Slicing a valley into transverse oscillators

A particle in two dimensions has H = −∇² + V with V = 4x⁴ + 3x² + (3x² + 2)²(y − x²/4)² (ħ²/2m = 1). E₀ is its lowest energy. Bound E₀ from below by solving for y at fixed x, and from above by a trial state.

Bounds are rounded outwards (lower ones down, upper ones up). Gaps and percentages come from the rounded numbers as printed.

At fixed x the y oscillator has energy at least 3x² + 2. So E₀ is at least the lowest level of a particle on the line, for which now V = 4x⁴ + 6x² + 2. Its ground state is even, so work on x > 0. For real W(x), integrating ‖ψ′ + Wψ‖² by parts gives H = A†A + U, with A = d/dx + W and U = V + W′ − W² (W(0) = 0 leaves no boundary term). As A†A ≥ 0, E₀ ≥ inf U, and a number lies under U if the difference can be written with no negative term.

With W = ax, U = 4x⁴ + (6 − a²)x² + a + 2, and inf U is largest near a = 2.73. For W = 8x/3,
  W′ = 8/3 and W² = 64x²/9
  U = 4x⁴ − 10x²/9 + 14/3
  U − 55/12 = 4x⁴ − 10x²/9 + 1/12 = 4(x² − 5/36)² + 1/162 ≥ 0
so E₀ ≥ 55/12 > 4.583.

With W = bx² + ax, U = (4 − b²)x⁴ − 2abx³ + (6 − a²)x² + 2bx + a + 2, and inf U is largest near a = 2.72 and b = 0.395. For W = x²/2 + 27x/10,
  W′ = x + 27/10 and W² = x⁴/4 + 27x³/10 + 729x²/100
  U = 15x⁴/4 − 27x³/10 − 129x²/100 + x + 47/10
  U − 47/10 = 15x⁴/4 − 27x³/10 − 129x²/100 + x = x(x − 2/3)²(15x/4 + 9/4) + x³/20 + 13x²/300 ≥ 0
so E₀ ≥ 47/10 = 4.7.

Upper bound, in the plane. Under ψ², let x and y − κx²/4 be independent Gaussians with variances α and β, and means 0. The Gaussian has ⟨H⟩ = 1/(4α) + 1/(4β) + ακ²/(16β) + 12α² + 3α + β(27α² + 12α + 4) + (1 − κ)²(945α⁴/16 + 45α³/4 + 3α²/4), and α = 3/20, β = 1/5 and κ = 3/5 give E₀ ≤ 5/3 + 5/4 + 27/1600 + 18/25 + 2563/2000 + 43389/3200000 < 4.949.

So 4.700 ≤ E₀ ≤ 4.949, a gap of 5.1% of the zero-point energy. Numerically (uncertified) E₀ ≈ 4.8860. On the same scale the lower bounds 4.583 and 4.700 miss it by 6.2% and 3.8%, and the upper by 1.3%. The problem on the line has its level near 4.8215, so slicing causes 35% of the best lower bound's miss.